Testing a 2-RDM bound against second-order perturbation theory: 4 electrons in 4 orbitals of hydrazoic acid with its N1–N2–N3 angle at 105°

Hydrazoic acid (HN₃, SMILES N=[N+]=[N-], with its heavy atoms numbered from the left), with its N1–N2–N3 angle set to 105°. It lies in the xy plane. Bond lengths in Å: N1–N2 1.19; N2–N3 1.12. We keep 4 electrons in 4 localized RHF/6-31G orbitals, and freeze the other 18. Filled in the mean field: 1 = sp(N2), 2 = πz(N1–N2). Empty: 3 = π*(N2–N3), 4 = πz*(N1–N2–N3).

H = Σ h_pq E_pq + ½ Σ (pq|rs)(E_pq E_rs − δ_qr E_ps), where E_pq = a_p†a_q + b_p†b_q, and a and b annihilate up and down electrons. Our bounds are for this finite model, defined by these rounded integrals, with h_pq = h_qp, (pq|rs) = (qp|rs) = (rs|pq) and all others zero. All energies are in millihartree.
h11 = −2241, h22 = −1906, h33 = −1349, h44 = −1634, h13 = 193, h24 = 189
(11|11) = 719, (11|22) = 418, (11|33) = 445, (11|44) = 519, (22|22) = 548, (22|33) = 331, (22|44) = 497, (33|33) = 681, (33|44) = 439, (44|44) = 548
(12|12) = 21, (13|13) = 88, (14|14) = 45, (23|23) = 4, (24|24) = 140, (34|34) = 12
(11|13) = −122, (11|24) = −135, (22|13) = −38, (22|24) = 50, (33|13) = 83, (33|24) = −69, (44|13) = −40, (44|24) = −50
(12|14) = −30, (12|23) = −5, (12|34) = 8, (13|24) = 29, (14|23) = 7, (14|34) = −10, (23|34) = −4

To see why a bound on the energy E of the lowest singlet is loose, we weaken the correlation. Let F = Σ ε_p n_p, where ε is the diagonal of the Fock matrix, and replace H by F + λ(H − F). Does the bound get the energy right to second order in λ, and which conditions make it do so? The variational 2-RDM (two-electron reduced density matrix) lower bound, or bootstrap, is a semidefinite program. Its unknowns are the one- and two-body moments (expectation values), and it minimizes ⟨H⟩ under conditions that the true state meets. The moments that it finds, the minimizer, need not be those of any state. They can be taken real, and averaged over spin rotations and the changes of orbitals' signs that leave H unchanged. We start with the sum rules ⟨N⟩ = 4, ⟨E_pq N⟩ = 4⟨E_pq⟩ and ⟨S²⟩ = 0, and with ⟨O†O⟩ ≥ 0 for every O that removes two electrons (the P condition), adds two (Q) or moves one (G). At each step we try further conditions, shortlist them by their results, and from that list keep the cheapest that gains at least nine tenths as much as the best, as λ → 0 when we aim at weak coupling and otherwise at λ = 1. But if we aim at weak coupling and some get the second order right, we keep the cheapest of those.

For orbital 1, say, α1 = a1†a1, β1 = b1†b1, α1′ = 1 − α1, n1 = E11, m1 = 2 − n1, S1 is its spin, and z1, s1 and d1 project on zero, single and double occupation. A configuration lists the number of electrons in each orbital. The upper bound comes from a trial state, here the lowest singlet eigenvector, at −5428.748. Its main configurations, with their weights rounded down, are 2200 96.5%, 2002 2.3%, 0220 0.47%, 1111 0.23%, 1210 0.19%, 2101 0.14%. Numbers are computed in floating point unless they are called proved. Proved bounds are rounded outwards. Unproved energies and gains can be off by 1 in their last digit, as we round them so that they add up. Working uses the printed numbers, an expectation value given without working uses the unrounded moments, and a 0 may be a small number rounded.

The ε_p = h_pp + Σ_i [2(pp|ii) − (pi|pi)], summed over filled i, are −707, −543, 111 and 213. The mean-field determinant has ⟨H⟩ = −5397.
Second-order perturbation theory lowers the energy by λ² times the sum over excitations of a squared matrix element divided by the rise in F. That is 140²/1512 ≈ 12.96 for 22→44, 88²/1636 ≈ 4.73 for 11→33, 4(29² − 29·7 + 7²)/1574 ≈ 1.75 for 12→34, 45²/1840 ≈ 1.10 for 11→44 and 0.01 for the rest, which add up to 20.55.

At λ = 1, ½ and ¼, the lowest singlet's energy less the determinant's, divided by λ², is −31.748, −24.554 and −22.306. The gaps that P, Q and G leave, divided by λ², are 1.102, 0.674 and 0.597. Their limit as λ → 0 comes from another semidefinite program, for the first- and second-order changes in the moments, and is 0.552. It isn't zero, so P, Q and G get even the second-order energy wrong.

Step 1. We aim at weak coupling, and look at λ = ¼, with the lowest eigenvector there as the trial state. We show a few of the moments, rounded, in units of 10⁻⁶. We mostly pick ones that differ a lot from the trial state's, or that a test below depends on.
moment | meaning | trial state | minimizer
d4 | πz*(N1–N2–N3) doubly occupied | 702 | 716
z1 | sp(N2) empty | 237 | 258
n3n4 | electrons in π*(N2–N3) times electrons in πz*(N1–N2–N3) | 79 | 261
S1·S4 | spin correlation of sp(N2) and πz*(N1–N2–N3) | 15 | 22
S2·S3 | spin correlation of πz(N1–N2) and π*(N2–N3) | 15 | −33
E31² | a pair from sp(N2) to π*(N2–N3) | −27759 | −28830
E41E32 | electrons from sp(N2) to πz*(N1–N2–N3) and from πz(N1–N2) to π*(N2–N3) | 4393 | 1540
Against the trial state, the minimizer changes the terms of H that move no electrons by +0.039. Among the others, it saves most on moving two electrons from sp(N2) and πz(N1–N2) to π*(N2–N3) and πz*(N1–N2–N3) (−0.036), then a pair from sp(N2) to π*(N2–N3) (−0.024), then a pair from πz(N1–N2) to πz*(N1–N2–N3) (−0.011).
With K = n3 + n4 electrons excited, ⟨K(K − 1)⟩/⟨K⟩ would be 1 for double excitations alone. It is 1.00 in the trial state and 1.18 in the minimizer, whose excitations come in larger bunches.

To leading order, a double excitation's probability is the square of its amplitude, the moment that moves two electrons from given filled to given empty spin orbitals. So the sum of those squares, divided by half the number of excited electrons, should be at most 1 to that order. It is 0.997 in the trial state and 1.028 in the minimizer, which gets more amplitude than it pays for in excited electrons.

To find the numbered tests, we scan thousands of simple inequalities at the minimizer, and pick a few that it breaks, favouring short ones with a large estimated gain.

(1) W = 2 S1·S3 − S1·S4 vanishes unless sp(N2) has an unpaired electron. If only orbital 3 has one too, W ≥ −3/2, and if only 4 has, W ≥ −¼. If both have, W is ¼ in the quartet and −¼ ± ½√7 in the doublets. So, rounding down, W ≥ −(13/8) s1.
⟨(13/8) s1 + 2 S1·S3 − S1·S4⟩ = (13/8)(43) + 2(−44) − 22 ≈ −40, which is impossible. The trial state gives 6.6.

(2) An odd number of electrons in πz(N1–N2) leaves a net spin. With Y = m2 − 1 and T = 2 S1 − S2 − 2 S4, Y + 2Tz is odd, so its square is at least 1, and averaging over rotations gives 3Y² + 4T² ≥ 3.
⟨Y²⟩ = ⟨1 − m2 + 2 z2⟩ = 1000000 − 1452 + 2(669) = 999886
⟨T²⟩ = ⟨3 s1 + ¾ s2 + 3 s4 − 4 S1·S2 − 8 S1·S4 + 4 S2·S4⟩ = 3(43) + ¾(114) + 3(42) − 4(−10) − 8(22) + 4(−43) = 32.5
⟨3Y² + 4T² − 3⟩ = 3(999886) + 4(32.5) − 3000000 = −212, which is impossible. The trial state gives 903.

Erdahl's T1 condition is ⟨O†O + OO†⟩ ≥ 0 for any sum O of products of three annihilators. The three-body terms cancel. T2 is like T1, but for products of a creator followed by two annihilators. T2′ extends T2 by letting each of its two squares add its own single annihilators, on any of the same orbitals, to O. Braces limit O to some orbitals. Three sets in braces give the orbitals for each of O's three factors. Doublet or quartet limits O to that spin.
A condition's cost is its number of Lagrange multipliers: one for an equation or inequality, and r(r + 1)/2 for each spin block with r rows, which makes 424 for P, Q and G.
Several candidates are chosen in advance, with each factor on all the filled or all the empty orbitals. They include two blocks of T2′ that we already expect, together, to get the second order right. To search for good orbitals for another condition, we estimate the gains of many choices at the λ that we look at, solve with up to three of the most promising, and list the best at that λ. Other candidates may just take the orbitals of a numbered test. In all we solve with 18 conditions, and list 12.
condition | cost | gap/λ² at 1 | at ½ | at ¼ | as λ → 0
quartet T1 | 10 | 1.102 | 0.674 | 0.597 | 0.552
(1) for every choice of orbitals | 24 | 1.022 | 0.524 | 0.442 | 0.454
(2) for every choice of orbitals | 24 | 1.102 | 0.654 | 0.549 | 0.517
T1 on {1,2,4} | 37 | 0.609 | 0.310 | 0.264 | 0.251
T1 on {1,2}{3,4}{3,4} | 39 | 0.886 | 0.396 | 0.212 | 0.135
T1 on {1,2}{1,2}{3,4} | 39 | 0.586 | 0.170 | 0.097 | 0.065
T2 on {1,2}†{3,4}{3,4} | 39 | 1.102 | 0.674 | 0.597 | 0.552
T2′ on {1,2}†{3,4}{3,4} | 139 | 0.712 | 0.205 | 0.096 | 0.033
T2′ on {3,4}†{1,2}{1,2} | 139 | 0.922 | 0.334 | 0.174 | 0.062
T2 on {2,3,4}†{4}{1,2,4} | 141 | 0.773 | 0.243 | 0.169 | 0.141
T2′ on {1,2}†{1}{3,4} | 146 | 0.832 | 0.285 | 0.165 | 0.145
T2′ on {1,2}†{3,4}{3,4} plus T2′ on {3,4}†{1,2}{1,2} | 278 | 0.712 | 0.187 | 0.076 | 0.000
The cheapest that gets the second order right, to these digits, is T2′ on {1,2}†{3,4}{3,4} plus T2′ on {3,4}†{1,2}{1,2}. We keep T2′ on {1,2}†{3,4}{3,4} plus T2′ on {3,4}†{1,2}{1,2}.

Step 2. We aim at full strength, and look at λ = 1. The unit is now 10⁻⁴.
moment | meaning | trial state | minimizer
d4 | πz*(N1–N2–N3) doubly occupied | 244 | 250
m1m2 | holes in sp(N2) times holes in πz(N1–N2) | 32 | 67
n3n4 | electrons in π*(N2–N3) times electrons in πz*(N1–N2–N3) | 32 | 66
E42m2 | an electron from πz(N1–N2) to πz*(N1–N2–N3), times holes in πz(N1–N2) | 89 | 101
E31E42 | electrons from sp(N2) to π*(N2–N3) and from πz(N1–N2) to πz*(N1–N2–N3) | −819 | −955
Against the trial state, the minimizer changes the terms of H that move no electrons by +1.99. Among the others, it saves most on moving two electrons from sp(N2) and πz(N1–N2) to π*(N2–N3) and πz*(N1–N2–N3) (−0.77), then an electron from πz(N1–N2) to πz*(N1–N2–N3) (−0.71), then an electron from sp(N2) to π*(N2–N3) (−0.53).

(3) The spin of πz*(N1–N2–N3) can't pair fully with πz(N1–N2) and π*(N2–N3) at once. They have spin j ≤ 1, and its product with a spin ½ is at least −(j + 1)/2. So S4·(S2 + S3) ≥ −s4.
⟨s4 + S2·S4 + S3·S4⟩ = 40 + (−27) + (−16) = −3, which is impossible. The trial state gives 4.

(4) This tests the amplitude for moving an electron from πz(N1–N2) to πz*(N1–N2–N3) with the T2 operators u = b1†a1a2, v = b2†a2a4 and w = b4†a2a4, writing (u,v) for ⟨u†v + vu†⟩.
(u,u) = ⟨α1β1′α2 + α1′β1α2′⟩ = ⟨½ m1 − z1 + ⅔ S1·S2⟩ = ½(182) − 68 + ⅔(−17) ≈ 11.7
(v,v) = ⟨α2β2′α4 + α2′β2α4′⟩ = ⟨½ m2 − z2 + ⅔ S2·S4⟩ = ½(520) − 239 + ⅔(−27) = 3
(w,w) = ⟨α2α4β4′ + α2′α4′β4⟩ = ⟨½ n4 − d4 + ⅔ S2·S4⟩ = ½(541) − 250 + ⅔(−27) = 2.5
(u,v) = ⟨a4†b1†b2a1⟩ = ⟨−⅙ E42m1 + ⅓ E41E12⟩ = −⅙(−72) + ⅓(−2) ≈ 11.3
(u,w) = ⟨a1†b4†b1a4⟩ = ⟨−⅔ S1·S4⟩ = −⅔(13) ≈ −8.7
(v,w) = ⟨b4†b2α2′ − b4†b2α4⟩ = ⟨−½ E42n4 + ½ E42m2⟩ = −½(93) + ½(101) = 4
For O = u − v + w, (O,O) = 11.7 + 3 + 2.5 − 2(11.3) + 2(−8.7) − 2(4) ≈ −31, which is impossible. The trial state gives 3.8.

We can ask that a few orbitals have a positive reduced density matrix, with only the electron numbers and spins that the other orbitals can complete. Its higher moments are new unknowns, shared with any other condition on those orbitals.
condition | cost | gap/λ² at 1 | at ½ | at ¼ | as λ → 0
T1 on {1,2}{1,2}{3,4} | 39 | 0.556 | 0.101 | 0.031 | 0.000
density matrix of {2,3,4} | 78 | 0.357 | 0.069 | 0.018 | 0.000
T2 on {1,2,4}†{2}{1,4} | 99 | 0.456 | 0.138 | 0.060 | 0.000
quartet T2 on {1,2,3}†{1,3,4}{2,3,4} | 171 | 0.091 | 0.013 | 0.003 | 0.000
T2 on {1,2}†{1,2}{3,4} | 172 | 0.556 | 0.101 | 0.031 | 0.000
all of T1 | 220 | 0.060 | 0.008 | 0.002 | 0.000
quartet T2 | 300 | 0.060 | 0.008 | 0.002 | 0.000
We keep quartet T2 on {1,2,3}†{1,3,4}{2,3,4}.

At λ = 1 the gap is now 0.091, and the error in the second-order energy has gone from 0.552 to 0.000. Leaving out each addition in turn would lose 0.000 and 0.621 at λ = 1. For comparison, P, Q and G would leave 0.060 with all of T1 at a cost of 220, or 0.001 with all of T2′ at a cost of 2928.

For the conditions that we kept, the Lagrange multipliers write H as a constant plus terms with nonnegative expectation values (a sum-of-squares certificate, too long to print). Rounding them and the trial state, checking in exact arithmetic and rounding the result outwards proves −5428.840 ≤ E ≤ −5428.748.
Evaluating the certificate in the trial state shows where the remaining gap is, rounded so as to add up: 0.011 in P, 0.006 in Q, 0.069 in G and 0.005 in quartet T2 on {1,2,3}†{1,3,4}{2,3,4}. The other condition has under 0.001.